Extending a lower bound as orbitals are added: two Ge–H σ bonds of digermane with its Ge2–H6, Ge2–H7 and Ge2–H8 bonds stretched to 2.05 Å

Digermane (Ge₂H₆, SMILES [GeH3][GeH3], with its heavy atoms numbered from the left), with its Ge2–H6, Ge2–H7 and Ge2–H8 bonds stretched from 1.50 to 2.05 Å. We keep 4 electrons in 4 localized RHF/def2-SVP orbitals, and freeze the other 66. Filled in the mean field: 1 = σ(Ge2–H6), 2 = σ(Ge2–H7). Empty: 3 = σ*(Ge2–H6), 4 = σ*(Ge2–H7).

Let a_p and b_p remove an up and a down electron from orbital p, and E_pq = a_p†a_q + b_p†b_q. Then H = Σ h_pq E_pq + ½ Σ (pq|rs) (E_pq E_rs − δ_qr E_ps) is defined by these rounded integrals, with h_pq = h_qp and (pq|rs) = (qp|rs) = (rs|pq). Any others are set to zero. That can drop small repulsion integrals, apart from their mean field, which we add to h. With that and the rounding, this H is only a model of the active space. Energies are in millihartree.
h11 = −1335, h22 = −1335, h33 = −1012, h44 = −1012, h12 = −47, h13 = −12, h14 = −34, h23 = −34, h24 = −12, h34 = −51
(11|11) = 462, (11|22) = 218, (11|33) = 420, (11|44) = 242, (22|22) = 462, (22|33) = 242, (22|44) = 420, (33|33) = 417, (33|44) = 263, (44|44) = 417
(12|12) = 6, (13|13) = 118, (14|14) = 12, (23|23) = 12, (24|24) = 118, (34|34) = 15
(11|12) = 3, (11|13) = −67, (11|14) = −9, (11|23) = 27, (11|24) = 42, (11|34) = 13, (22|12) = 3, (22|13) = 42, (22|14) = 27, (22|23) = −9, (22|24) = −67, (22|34) = 13, (33|12) = 3, (33|13) = −54, (33|14) = −6, (33|23) = 19, (33|24) = 47, (33|34) = 7, (44|12) = 3, (44|13) = 47, (44|14) = 19, (44|23) = −6, (44|24) = −54, (44|34) = 7
(12|13) = 11, (12|14) = 6, (12|23) = 6, (12|24) = 11, (12|34) = 6, (13|14) = 9, (13|23) = −6, (13|24) = 14, (13|34) = −6, (14|23) = 5, (14|24) = −6, (14|34) = 10, (23|24) = 9, (23|34) = 10, (24|34) = −6

We have numbered the empty orbitals roughly in order of falling occupation, from a preliminary diagonalization of the whole active space. We begin with orbitals 1 to 3, dropping every term of H that has another, and then bring back orbital 4. H, E₀, the operators and the sums over orbitals always refer to the orbitals kept so far.

E₀ is the lowest energy of this finite-basis H for 4 electrons with total spin 0. ⟨H⟩ is linear in the moments γ_pq = ⟨E_pq⟩ and Γ(pq|rs) = ⟨E_pq E_rs⟩ − δ_qr γ_ps, the spin-free one- and two-electron reduced density matrices (RDMs). As H is real, we can take the state to be real, with γ_pq = γ_qp and Γ(pq|rs) = Γ(rs|pq) = Γ(qp|sr). Minimizing ⟨H⟩ over all values of the moments that meet a chosen set of necessary conditions is a semidefinite program, and gives a lower bound (the variational 2-RDM method, or bootstrap).

Our operators are the excitations E_pq, the triplet excitations M_pq = √6 b_p†a_q, the singlet pairs S_pq = b_q a_p + b_p a_q, the triplet pairs T_pq = √6 a_q a_p, the hole pairs S† and T†, and c_p = √2 a_p and c†. The square roots only clear fractions. Averaging a state over all directions of its spin leaves γ and Γ unchanged, so we always do so, for trial states too. Then γ and Γ determine the averages of our operators' products. Normal ordering gives
⟨E_pq†E_rs⟩ = δ_pr γ_qs + Γ(qp|rs)
⟨M_pq†M_rs⟩ = 3δ_pr γ_qs − Γ(qp|rs) − 2Γ(qs|rp)
⟨S_pq†S_rs⟩ = Γ(pr|qs) + Γ(ps|qr)
⟨T_pq†T_rs⟩ = Γ(pr|qs) − Γ(ps|qr)

The N-representability conditions that we impose are:
- Sum rules, two for the number of electrons and one for the total spin: Σ γ_pp = 4, Σ_r Γ(pq|rr) = 3γ_pq and Σ_r Γ(pr|rq) = 0.
- Box bounds: 0 ≤ γ_pp ≤ 2, 0 ≤ Γ(pp|qq) ≤ 4, and any other γ is within ±1 and Γ within ±2.
- ⟨A†A⟩ ≥ 0 for each single operator A above.
- The square O†O has ⟨O†O⟩ ≥ 0 for every real combination O of the operators in a chosen basis, so that their moment matrix ⟨A†B⟩ is positive semidefinite. It has a block for each type of operator, and the constant 1 counts as type E. Complete blocks give the P (S, T), Q (S†, T†) and G (E, M) conditions. With only two holes, as at the start, Q alone would already be exact.

This H is small enough to diagonalize, so we do that first. To make a trial state, we take the main kets of the exact lowest state, and optimize and round their amplitudes. This trial state, which we don't normalize, gives an upper bound. In its kets, pq creates the singlet pair a_p†b_q† + a_q†b_p†, and pp creates a_p†b_p†.
ψ = 50|11 22⟩ − 8|22 33⟩ − |12 33⟩
Its energy is U ≈ −3576.027, and its correlation energy, counted from its first ket, is 20. The orbitals hold 1.95, 2.00 and 0.05 electrons. By the gap we mean U minus the lower bound, and by a gain or loss a rise or fall of the lower bound. We also solve with complete blocks beforehand, and use that bound and E₀ to judge our progress and decide when to stop.

We start with the operators that come nearest to annihilating ψ, those whose ⟨A†A⟩ in ψ is under 0.1 times its average over all states with this number and spin:
Block E: E12, E13, E21, E23, E33
Block M: all but M13, M31 and M32
Block S: S13, S23, S33
Block S†: all but S11† and S33†
Block T: T13, T23
Block c: c3
Block c†: c1†, c2†
The bound is then −3842.0.

At each step we look for single operators or small groups that would rule out the current minimizer, and shortlist them, mainly by cheap estimates that use ψ. We try each candidate by solving again, and keep the one that raises the bound most per operator. Those that we show or work through are picked afterwards: the winner, and a sample that favours large gains and violations. Choices are made before rounding, and ties or very near ties are broken arbitrarily. Gains, losses and computed bounds follow from the rounded gaps, so a very small gain or loss shows as zero. Moments, matrix entries, weights and other diagnostics are each rounded from unrounded values, so they can disagree in the last digits, or show as zero when small. Numbers are computed in floating point unless they are called proved. Proved bounds are rounded outwards, and the windows between them come from the printed numbers, as do percentages. By the minimizer we mean the optimal moments, taken near their analytic centre if they aren't unique.

The dual solution is a certificate: it writes ⟨H⟩ as the bound plus nonnegative terms, such as weighted squares. A term's slack is its value in ψ, so the slacks add up to the gap and show where the bound, or ψ, falls short. In a tight certificate, an operator's square can therefore have a large weight only if the operator nearly annihilates ψ. A certificate's split into squares isn't unique, so squares that we quote in different places can come from different splits. In tables, O combines the new operators, and perhaps some already in the basis, so that its square has a negative average at the minimizer.

Step 1. The gap is 266.0. We try 18 candidates, and show 8.
The off-diagonal moments that lower the minimizer's energy most, relative to ψ, are Γ(13|13) = −2 (−0.31 in ψ; coefficient 118 in ⟨H⟩, counting every term with this moment), Γ(11|13) = 1 (0.00 in ψ; coefficient −134 in ⟨H⟩) and γ13 = 1 (0.00 in ψ; coefficient −24 in ⟨H⟩).
add | O | ⟨O†O⟩ | in ψ | gain
E31 | E13 + 0.6 E31 | −1.7 | 0.38 | 229.3
M13, M31, M32 | M13 − 0.5 M31 + 0.5 M32 | −9.0 | 2.0 | 265.6
M31 | M23 + 0.6 M31 | −5.0 | 2.0 | 25.9
M32 | M23 − 0.6 M32 | −5.0 | 2.1 | 25.9
S11 | S33 + 0.6 S11 | −3.4 | 0.76 | 215.4
S11, S12, S22 | S33 − 0.5 S12 + 0.4 S11 + 0.4 S22 | −8.6 | 1.3 | 263.0
S33† | S12† − 0.6 S33† | −3.4 | 1.3 | 49.8
T12 | T23 + 0.4 T12 | −1.4 | 1.1 | 2.0
We keep E31, which moves an electron from σ(Ge2–H6) to σ*(Ge2–H6). To see why E13 and E31 go together, note that E13|22 33⟩ = E31|11 22⟩. These kets have amplitudes −8 and 50 in ψ, so they cancel in E13 + 0.16 E31. Its square averages to 0.00078 in ψ, against 0.051 for E13 alone. The new certificate has E31 in the square of E13 + 0.28 E31 − 0.1 E23 + …, with weight 213, and its cross terms with E31 supply all of the coefficient 118 of Γ(13|13) in ⟨H⟩.

Steps 2 and 3, showing only what we keep:
step | gap | add | O | ⟨O†O⟩ | in ψ | gain
2 | 36.7 | S33† | S22† + 0.6 S33† | −3.5 | 1.4 | 24.1
3 | 12.59 | S11† | S11† + 0.3 S33† | −0.32 | 0.076 | 12.35

With 3 operators added, the gap is 0.243. We stop here, and accept this gap against the 0.243 that complete blocks would leave. We try removing each operator in turn, and drop 20 that add little. We keep these, with a gap of 0.243:
Complete blocks: S†

The sum-of-squares certificate for the conditions that we chose, rounded to rational numbers and verified in exact arithmetic, proves E₀ ≥ −3576.271.

With the trial state, we have proved −3576.271 ≤ E₀ ≤ −3576.027, a window of 0.244, or 1.2% of ψ's correlation energy. Our earlier diagonalization gave E₀ ≈ −3576.270, so the lower bound is off by 0.001 and the upper by 0.243.

Now bring back orbital 4, σ*(Ge2–H7). That can lower E₀, so the last lower bound need not hold.

As before, we first diagonalize H, solve with complete blocks, and make a trial state:
ψ = 200|11 22⟩ − 34|11 44⟩ − 34|22 33⟩ + 6|33 44⟩ − 3|11 34⟩ − 3|12 33⟩ + 3|12 34⟩ − 3|12 44⟩ − 3|22 34⟩ − 2|11 33⟩ − 2|22 44⟩
Its energy is U ≈ −3597.463, and its correlation energy, counted from its first ket, is 41. The orbitals hold 1.94, 1.94, 0.06 and 0.06 electrons.

With the basis that we have, the bound is −6102.

No operator in the basis acts on the new orbital yet. So for as long as box bounds account for over 30% of the gap, we try whole classes of operators that do, and keep the class that gains most per operator if it closes at least a fifth of the gap. The gap is 2505.
Off the diagonal, the energy is lowered most by Γ(22|24) = 2 (0.00 in ψ; coefficient −134 in ⟨H⟩), Γ(24|44) = 2 (0.00 in ψ; coefficient −108 in ⟨H⟩) and Γ(24|24) = −2 (−0.33 in ψ; coefficient 118 in ⟨H⟩).
add | gain
E14, E24, E34 | 101
E14, E24, E34, E41, E42, E43, E44 | 778
E41, E42, E43 | 2
M14, M24, M34 | 221
M14, M24, M34, M41, M42, M43, M44 | 1083
M41, M42, M43 | 199
S14, S24, S34, S44 | 649
S14†, S24†, S34†, S44† | 2178
T14, T24, T34 | 2
T14†, T24†, T34† | 67
We keep S14†, S24†, S34† and S44†.

We try the classes once more, but the one that gains most per operator would close less than a fifth of the gap, so we leave it out.

Step 1. The gap is 327. We try 22 candidates, and show 8.
(a) The minimizer has Γ(12|24) = 1.99 (0.00 in ψ; coefficient 22 in ⟨H⟩). For A = M14 and B = M22,
⟨A†A⟩ = 3γ44 − 2Γ(11|44) − Γ(14|41) = 0
⟨A†B⟩ = −2Γ(12|24) − Γ(14|22) = −1.98, ⟨B†B⟩ = 3γ22 − 3Γ(22|22) = 0.18
So O = A + B has ⟨O†O⟩ = −3.8, against 0.01 in ψ.
Adding M14 and M22 would constrain Γ(14|22), whose box-bound term has slack 20. They gain 60.
(b) The minimizer has Γ(12|31) = 1.99 (0.00 in ψ; coefficient 22 in ⟨H⟩). For A = M11 and B = M23,
⟨A†A⟩ = 3γ11 − 3Γ(11|11) = 0.18
⟨A†B⟩ = −Γ(11|23) − 2Γ(12|31) = −1.98, ⟨B†B⟩ = 3γ33 − 2Γ(22|33) − Γ(23|32) = 0
So O = A + B has ⟨O†O⟩ = −3.8, against 0.01 in ψ.
Adding M11 and M23 would constrain Γ(11|23), whose box-bound term has slack 20. They gain 60.
(c) The minimizer has Γ(23|44) = 2 (0.00 in ψ; coefficient −12 in ⟨H⟩) and Γ(24|43) = −1.96 (0.00 in ψ; coefficient −12 in ⟨H⟩). For A = T24, B = T34 and C = T12,
⟨A†A⟩ = Γ(22|44) − Γ(24|42) = 0
⟨A†B⟩ = Γ(23|44) − Γ(24|43) = 3.96, ⟨B†B⟩ = Γ(33|44) − Γ(34|43) = 0.28
⟨A†C⟩ = Γ(12|24) − Γ(14|22) = 3.99, ⟨B†C⟩ = Γ(13|24) − Γ(14|23) = −3.96, ⟨C†C⟩ = Γ(11|22) − Γ(12|21) = 5.43
So O = A − B − 0.7C has ⟨O†O⟩ = −16, against 2.8 in ψ.
Adding T12, T24 and T34 would constrain Γ(23|44), Γ(14|23) and Γ(14|22), whose box-bound terms have slack 44 + 37 + 20 = 101. They gain 125.
Gains from other candidates: E23 and E44 → 56; T14, T23 and T34 → 36; T12† and T13† → 61; T12†, T13† and T34† → 125; T12†, T14† and T23† → 36.
We keep T12, T24 and T34.

If a square averages to −v at the minimizer, forcing it up to zero should raise the bound by about kv²/2, where k is its stiffness. A new operator often gains more than that, since it allows other squares too. One extra solve gives the stiffness of every square: 1/k = gᵀ(∇²Φ)⁻¹g, where g is the gradient of that average with respect to the independent moments, and Φ = −μ Σ log det is the interior-point solver's barrier, summed over the blocks and scalar inequalities, at the central path's point with μ = gap/200. These estimates can be a poor guide, so we leave them out at steps where box bounds account for much of the gap.

Step 2. The gap is 201.9. We try 22 candidates, and show 8.
Off the diagonal, the energy is lowered most by Γ(24|33) = −1.88 (0.00 in ψ; coefficient 94 in ⟨H⟩), Γ(13|44) = −1.81 (0.00 in ψ; coefficient 94 in ⟨H⟩), Γ(11|23) = −1.04 (0.00 in ψ; coefficient 54 in ⟨H⟩) and Γ(24|44) = 0.46 (0.00 in ψ; coefficient −108 in ⟨H⟩).
add | lowest eigenvector of the enlarged matrix | eigenvalue −v | eigenvector's square in ψ | k | kv²/2 | gain
E21, E43 | 0.7 E21 − 0.7 E43 | −2.0 | 0.08 | 130 | 260 | 31.8
M13, M24 | 0.7 M13 + 0.7 M24 | −1.8 | 0.20 | 100 | 162 | 28.3
T13 | 0.7 T13 + 0.6 T24 + 0.4 T34 + 0.1 T12 | −4.7 | 0.11 | 1.2 | 13 | 25.4
T14 | 0.8 T14 + 0.5 T34 − 0.3 T12 + 0.08 T24 | −3.2 | 0.56 | 1.0 | 5.1 | 5.8
T14, T23 | 0.6 T23 − 0.6 T14 − 0.4 T34 + 0.3 T12 + … | −7.5 | 0.74 | 0.60 | 17 | 40.2
T23 | 0.8 T23 − 0.5 T34 + 0.3 T12 − 0.1 T24 | −3.3 | 0.52 | 1.0 | 5.4 | 6.2
T13†, T24† | 0.7 T24† + 0.7 T13† | −3.9 | 0.01 | 0.90 | 6.8 | 3.9
T14†, T23†, T34† | 0.6 T14† − 0.6 T23† + 0.4 T34† | −6.2 | 1.3 | 1.5 | 29 | 34.8
We keep T13, which takes a triplet pair from σ(Ge2–H6) and σ*(Ge2–H6). Since T13 takes an electron from the nearly empty σ*(Ge2–H6), it nearly annihilates ψ, and its square averages to only 0.0044 there. The new certificate has T13 in the square of T13 + 0.2 T34 + 0.06 T12 + …, with weight 31.

Step 3. The gap is 176.5. We try 22 candidates, and show 13.
(a) The minimizer has Γ(12|43) = 2 (−0.02 in ψ; coefficient 12 in ⟨H⟩) and Γ(13|42) = −1.64 (0.01 in ψ; coefficient 28 in ⟨H⟩). For A = T14, B = T23 and C = T34,
⟨A†A⟩ = Γ(11|44) − Γ(14|41) = 0.12
⟨A†B⟩ = Γ(12|43) − Γ(13|42) = 3.64, ⟨B†B⟩ = Γ(22|33) − Γ(23|32) = 0.12
⟨A†C⟩ = Γ(13|44) − Γ(14|43) = −3.07, ⟨B†C⟩ = Γ(23|34) − Γ(24|33) = 3.07, ⟨C†C⟩ = Γ(33|44) − Γ(34|43) = 0.56
So O = A − B + 0.9C has ⟨O†O⟩ = −18, against 0.4 in ψ.
Adding T14 and T23 gains 46.6, and separately they gain 5.9 and 5.9.
(b) The minimizer has Γ(13|44) = −1.81 (0.00 in ψ; coefficient 94 in ⟨H⟩), Γ(14|43) = 1.26 (0.00 in ψ; coefficient 20 in ⟨H⟩), Γ(11|44) = 0.27, Γ(14|41) = 0.15, Γ(33|44) = 0.40 and Γ(34|43) = −0.16. For O = T14 + 0.9 T34,
⟨O†O⟩ = [Γ(11|44) − Γ(14|41)] + 0.81[Γ(33|44) − Γ(34|43)] + 1.8[Γ(13|44) − Γ(14|43)] = 0.12 + 0.45 − 5.53 = −4.96, against 0.17 in ψ.
Adding T14 gains 5.9.
Gains from other candidates: E12 and E34 → 31.9; E13 and E24 → 20.6; E21 and E43 → 31.9; M13 and M24 → 26.9; M34 and M43 → 9.7; S13 and S33 → 28.0; S33 and S44 → 9.7; T23 → 5.9; T12†, T14† and T23† → 33.9; T14† and T23† → 28.0; T14†, T23† and T34† → 35.5.
We keep T14 and T23.

Step 4. The gap is 129.9. We try 22 candidates, and show 6.
Slack in each block or other part of the certificate, leaving out any that rounds to zero: box bounds 4, single operators 4, S† 103, T 19.
Off the diagonal, the energy is lowered most by Γ(13|33) = 0.37 (0.00 in ψ; coefficient −108 in ⟨H⟩), Γ(24|44) = 0.37 (0.00 in ψ; coefficient −108 in ⟨H⟩) and Γ(13|44) = −0.38 (0.00 in ψ; coefficient 94 in ⟨H⟩).
add | eigenvector | −v | in ψ | k | kv²/2 | gain
E34, E43 | 0.7 E34 + 0.7 E43 | −1.5 | 0.07 | 43 | 48 | 15.8
M14, M34 | 0.7 M14 − 0.7 M34 | −0.89 | 0.085 | 110 | 44 | 28.1
M23, M43 | 0.7 M23 − 0.7 M43 | −0.89 | 0.085 | 110 | 44 | 28.1
M34, M43 | 0.7 M34 − 0.7 M43 | −4.8 | 0.19 | 7.9 | 91 | 18.0
S13, S33 | 0.7 S33 − 0.7 S13 | −0.72 | 0.059 | 160 | 41 | 40.8
S33, S44 | 0.7 S33 + 0.7 S44 | −3.2 | 0.13 | 18 | 92 | 18.2
We keep S13 and S33. Since S33 takes an electron from the nearly empty σ*(Ge2–H6), it nearly annihilates ψ, and its square averages to only 0.11 there. The new certificate has S33 in the square of S33 − 0.67 S13, with weight 62.

Step 5. The gap is 89.1. We try 23 candidates.
Slack by part: S 7, S† 70, T 12.
Terms with most slack, taking at most one from each block: the square of S23† + 0.42 S34† − 0.34 S24† − 0.24 S13† + … with weight 79 has 34; the square of T34 + 0.82 T23 + 0.81 T24 − 0.68 T14 + … with weight 11 has 9.
Off the diagonal, the energy is lowered most by Γ(24|44) = 0.30 (0.00 in ψ; coefficient −108 in ⟨H⟩), Γ(34|34) = −1.77 (0.01 in ψ; coefficient 15 in ⟨H⟩) and Γ(24|33) = −0.27 (0.00 in ψ; coefficient 94 in ⟨H⟩).
As a check, we then solve for each operator not yet in block S, with these gains: S11 → 7.5; S12 → 0.8; S14 → 1.8; S22 → 5.1; S23 → 1.2; S24 → 4.7; S34 → 4.2; S44 → 14.8.
The best of these is also the best of our candidates. We keep S44, which takes a singlet pair from σ*(Ge2–H7). The new certificate has S44 in the square of S44 + 0.94 S13 + 0.56 S33, with weight 4.3, and its cross terms with S44 supply 10 of the coefficient 15 of Γ(34|34) in ⟨H⟩.

Step 6. The gap is 74.3. We try 22 candidates, and show 6.
add | eigenvector | −v | in ψ | k | kv²/2 | gain
E14, E32, E44 | 0.8 E14 + 0.5 E44 − 0.2 E32 | −0.10 | 0.11 | 490 | 2.5 | 2.1
E24, E33, E44 | 0.7 E24 − 0.6 E44 + 0.5 E33 | −0.35 | 0.088 | 330 | 20 | 19.3
E24, E44 | 0.7 E24 − 0.7 E44 | −0.15 | 0.084 | 480 | 5.4 | 5.8
M23, M43 | 0.7 M23 − 0.7 M43 | −0.71 | 0.079 | 110 | 28 | 15.4
M23, M43, M44 | 0.7 M23 − 0.6 M43 + 0.4 M44 | −0.91 | 0.068 | 6.7 | 2.8 | 16.5
S24 | 0.7 S24 − 0.7 S44 − 0.09 S13 + 0.07 S33 | −0.58 | 0.051 | 140 | 24 | 28.0
We keep S24, which takes a singlet pair from σ(Ge2–H7) and σ*(Ge2–H7).

Step 7. The gap is 46.3. We try 23 candidates, and show 7.
Off the diagonal, the energy is lowered most by Γ(11|13) = 0.19 (0.00 in ψ; coefficient −134 in ⟨H⟩), Γ(22|24) = 0.19 (0.00 in ψ; coefficient −134 in ⟨H⟩), Γ(13|13) = −0.50 (−0.33 in ψ; coefficient 118 in ⟨H⟩) and Γ(24|24) = −0.50 (−0.33 in ψ; coefficient 118 in ⟨H⟩).
add | eigenvector | −v | in ψ | k | kv²/2 | gain
E13, E24, E31 | 0.7 E24 + 0.6 E13 + 0.4 E31 | −0.18 | 0.14 | 280 | 4.5 | 4.7
M11, M31 | M11 + 0.1 M31 | −0.059 | 0.066 | 210 | 0.4 | 0.6
M14, M24, M34 | 0.8 M34 + 0.4 M24 − 0.4 M14 | −0.31 | 0.15 | 54 | 2.6 | 3.2
M22, M42 | M22 + 0.1 M42 | −0.059 | 0.066 | 210 | 0.4 | 0.6
M24, M42 | M24 − 0.3 M42 | −0.039 | 0.057 | 340 | 0.3 | 0.4
S11 | 0.8 S33 − 0.5 S13 + 0.3 S11 + 0.09 S44 + … | −0.25 | 0.056 | 230 | 7.2 | 9.4
S22 | 0.8 S44 − 0.5 S24 + 0.3 S22 + 0.09 S33 + … | −0.25 | 0.056 | 230 | 7.2 | 9.4
We keep S11, which takes a singlet pair from σ(Ge2–H6). Note that S33|22 33⟩ = S11|11 22⟩. These kets have amplitudes −34 and 200 in ψ, so they cancel in S33 + 0.17 S11. Its square averages to 0.0021 in ψ, against 0.11 for S33 alone. The new certificate has S11 in the square of S33 − 0.72 S13 + 0.18 S11 + 0.09 S44 + …, with weight 50, and its cross terms with S11 supply 37 of the coefficient 118 of Γ(13|13) in ⟨H⟩.

Step 8. The gap is 36.9. We try 22 candidates, and show 10.
Terms with most slack: the square of S23† − 0.66 S13† − 0.42 S24† + 0.34 S34† + … with weight 51 has 14; the square of T34 + 0.7 T23 + 0.63 T24 − 0.57 T14 + … with weight 12 has 8.
(a) The minimizer has Γ(22|24) = 0.29 (0.00 in ψ; coefficient −134 in ⟨H⟩), Γ(24|24) = −0.48 (−0.33 in ψ; coefficient 118 in ⟨H⟩), Γ(24|44) = 0.05 (0.00 in ψ; coefficient −108 in ⟨H⟩), Γ(22|22) = 1.83, Γ(22|44) = 0.03, Γ(24|42) = 0.01 and Γ(44|44) = 0.13. For O = S24 − 0.9 S44 − 0.4 S22,
⟨O†O⟩ = [Γ(22|44) + Γ(24|42)] + 1.62Γ(44|44) + 0.32Γ(22|22) − 3.6Γ(24|44) − 1.6Γ(22|24) + 1.44Γ(24|24) = 0.04 + 0.21 + 0.59 − 0.18 − 0.46 − 0.69 = −0.49, against 0.24 in ψ.
Adding S22 would give the enlarged matrix the lowest eigenvalue −0.27, whose eigenvector's square has stiffness 240, which suggests a gain of 8.7. It gains 11.9.
(b) The minimizer has Γ(14|44) = −0.074 (0.00 in ψ; coefficient 38 in ⟨H⟩), Γ(24|44) = 0.051 (0.00 in ψ; coefficient −108 in ⟨H⟩), Γ(11|44) = 0.17, Γ(12|44) = 0.035, Γ(14|41) = −0.06 and Γ(14|42) = 0.007. For O = S24 − 0.8 S14 − 0.7 S44,
⟨O†O⟩ = [Γ(22|44) + Γ(24|42)] + 0.64[Γ(11|44) + Γ(14|41)] + 0.98Γ(44|44) − 1.6[Γ(12|44) + Γ(14|42)] − 2.8Γ(24|44) + 2.24Γ(14|44) = 0.040 + 0.070 + 0.127 − 0.067 − 0.143 − 0.166 = −0.139, against 0.086 in ψ.
Adding S14 would give eigenvalue −0.10 and stiffness 12, so we expect 0.1. It gains 1.6.
Gains from other candidates: E33 and E34 → 2.1; E33, E34 and E44 → 2.2; E34 and E44 → 1.6; M23 and M33 → 2.2; M33, M34 and M43 → 2.5; M33 and M43 → 2.5; M34 and M44 → 2.0; S34 → 9.3.
We keep S22, which takes a singlet pair from σ(Ge2–H7). Note that S44|11 44⟩ = S22|11 22⟩. These kets have amplitudes −34 and 200 in ψ, so they cancel in S44 + 0.17 S22. Its square averages to 0.0021 in ψ, against 0.11 for S44 alone. The new certificate has S22 in the square of S24 − 0.84 S44 − 0.19 S22 − 0.14 S33 + …, with weight 53, and its cross terms with S22 supply −41 of the coefficient −134 of Γ(22|24) in ⟨H⟩.

Step 9. The gap is 24.96. We try 22 candidates, and show 11.
Slack by part: single operators 0.1, S 1.3, S† 14.2, T 9.4.
Terms with most slack: the square of T34 − 0.39 T14 + 0.39 T23 − 0.25 T13 + … with weight 17 has 6; the square of S14† − S23† − 0.58 S11† + 0.58 S22† + … with weight 17 has 5.
(a) The minimizer has Γ(13|34) = 0.10 (0.00 in ψ; coefficient −12 in ⟨H⟩) and Γ(34|43) = −0.09 (0.00 in ψ; coefficient 15 in ⟨H⟩). For A = E43 and B = E13,
⟨A†A⟩ = γ33 + Γ(34|43) = 0
⟨A†B⟩ = Γ(13|34) = 0.096, ⟨B†B⟩ = γ33 + Γ(13|31) = 0.09
So O = A − 0.7B has ⟨O†O⟩ = −0.090, against 0.087 in ψ.
Adding E13 and E43 would give eigenvalue −0.063 and stiffness 440, so we expect 0.87. They gain 0.96.
(b) The minimizer has Γ(13|43) = 0.10 (0.00 in ψ; coefficient −12 in ⟨H⟩), Γ(11|11) = 1.91, Γ(11|14) = 0.07, Γ(11|44) = 0.04, Γ(13|13) = −0.39, Γ(14|41) = 0.00 and Γ(33|33) = 0.09. For O = S14 − S33 − 0.2 S11,
⟨O†O⟩ = [Γ(11|44) + Γ(14|41)] + 2Γ(33|33) + 0.08Γ(11|11) − 4Γ(13|43) − 0.8Γ(11|14) + 0.8Γ(13|13) = 0.04 + 0.18 + 0.15 − 0.40 − 0.06 − 0.31 = −0.40, against 0.061 in ψ.
Adding S14 would give eigenvalue −0.26 and stiffness 56, so we expect 1.9. It gains 3.61.
(c) The minimizer has Γ(14|33) = 0.14 (0.00 in ψ; coefficient −12 in ⟨H⟩), Γ(13|34) = 0.10 (0.00 in ψ; coefficient −12 in ⟨H⟩), Γ(34|43) = −0.09 (0.00 in ψ; coefficient 15 in ⟨H⟩), Γ(11|33) = 0.01, Γ(13|31) = 0.00 and Γ(33|44) = 0.12. For O = S13 − S34,
⟨O†O⟩ = [Γ(11|33) + Γ(13|31)] + [Γ(33|44) + Γ(34|43)] − 2[Γ(13|34) + Γ(14|33)] = 0.01 + 0.03 − 0.48 = −0.44, against 0.007 in ψ.
Adding S34 would give eigenvalue −0.31 and stiffness 160, so we expect 7.7. It gains 7.88.
Gains from other candidates: E13 and E42 → 2.25; E13, E42 and E43 → 5.59; E24 and E31 → 2.25; E24, E31 and E34 → 5.59; M14 and M44 → 1.14; M23, M41 and M44 → 5.34; M23 and M44 → 2.49; S23 → 3.61.
We keep S34, which takes a singlet pair from σ*(Ge2–H6) and σ*(Ge2–H7). The new certificate has S34 in the square of S13 + S24 − 0.33 S33 − 0.2 S34 − 0.09 S11 + …, with weight 75, and its cross terms with S34 supply 5.3 of the coefficient 18 of Γ(13|14) in ⟨H⟩.

Step 10. The gap is 17.08. We try 22 candidates, and show 10.
Slack by part: single operators 0.2, S 1.3, S† 7.0, T 8.6.
add | eigenvector | −v | in ψ | k | kv²/2 | gain
E13, E24, E31 | 0.8 E24 + 0.5 E13 + 0.3 E31 | −0.22 | 0.14 | 370 | 9.0 | 7.01
E13, E24, E31, E42 | 0.6 E13 + 0.6 E24 + 0.3 E31 + 0.3 E42 | −0.42 | 0.11 | 140 | 12 | 11.01
E13, E24, E42 | 0.8 E13 + 0.5 E24 + 0.3 E42 | −0.22 | 0.14 | 370 | 9.0 | 7.01
E13, E42 | E13 + 0.3 E42 | −0.13 | 0.21 | 240 | 2.0 | 1.95
M21, M22 | 0.9 M22 − 0.5 M21 | −0.025 | 0.036 | 400 | 0.13 | 0.23
M33, M44 | 0.7 M33 + 0.7 M44 | −0.031 | 0 | 540 | 0.26 | 0.33
M43, M44 | 0.8 M44 − 0.5 M43 | −0.022 | 0.041 | 220 | 0.05 | 0.11
S12 | 0.6 S33 + 0.6 S44 − 0.5 S34 − 0.2 S12 + … | −0.057 | 0.042 | 650 | 1.1 | 0.74
S14 | 0.7 S14 − 0.7 S33 − 0.1 S11 − 0.1 S24 + … | −0.11 | 0.029 | 17 | 0.10 | 0.86
S23 | 0.7 S23 − 0.7 S44 − 0.1 S22 − 0.1 S13 + … | −0.11 | 0.029 | 17 | 0.10 | 0.86
We keep E13, E24, E31 and E42. Note that E13|22 33⟩ = E31|11 22⟩. These kets have amplitudes −34 and 200 in ψ, so they cancel in E13 + 0.17 E31. Its square averages to 0.0013 in ψ, against 0.057 for E13 alone. The new certificate has E31 in the square of E13 + 0.31 E24 + 0.19 E31 + 0.08 E42, with weight 78, and its cross terms with E31 supply 9.0 of the coefficient 28 of Γ(13|24) in ⟨H⟩.

With 21 operators added, the gap is 6.07. We stop here to keep the program small. We try removing each operator in turn, and drop T12, which adds little. The gap is then 6.09.

The sum-of-squares certificate for the conditions that we chose, rounded to rational numbers and verified in exact arithmetic, proves E₀ ≥ −3603.56. These are some of its main squares:
weight | operator | slack
89 | S13 − 0.53 S33 − 0.14 S34 + 0.13 S44 + … | 0.4
81 | S22† − 0.64 S24† + 0.18 S44† − 0.17 S23† + … | 0.2
81 | S11† − 0.64 S13† + 0.18 S33† − 0.17 S14† + … | 0.2
79 | E13 + 0.18 E31 + 0.18 E24 + 0.06 E42 | 0.1
77 | E24 + 0.18 E42 + … | 0.1
Note that S22†|11 44⟩ = S44†|11 22⟩. These kets have amplitudes −34 and 200 in ψ, so they cancel in S22† + 0.17 S44†. Its square averages to 0.0021 in ψ, against 0.11 for S22† alone.

With the trial state, we have proved −3603.56 ≤ E₀ ≤ −3597.46, a window of 6.10, or 15% of ψ's correlation energy. Our earlier diagonalization gave E₀ ≈ −3597.72, so the lower bound is off by 5.84 and the upper by 0.26.

Here is a summary, with the gaps that complete blocks would leave, alone and with the T1 and T2 conditions (⟨O†O + OO†⟩ ≥ 0 for every cubic O):
orbitals | operators kept | gap | with P, Q and G | with T1 and T2 too
3 | 6 | 0.243 | 0.243 | 0.243
4 | 26 | 6.09 | 0.877 | 0.261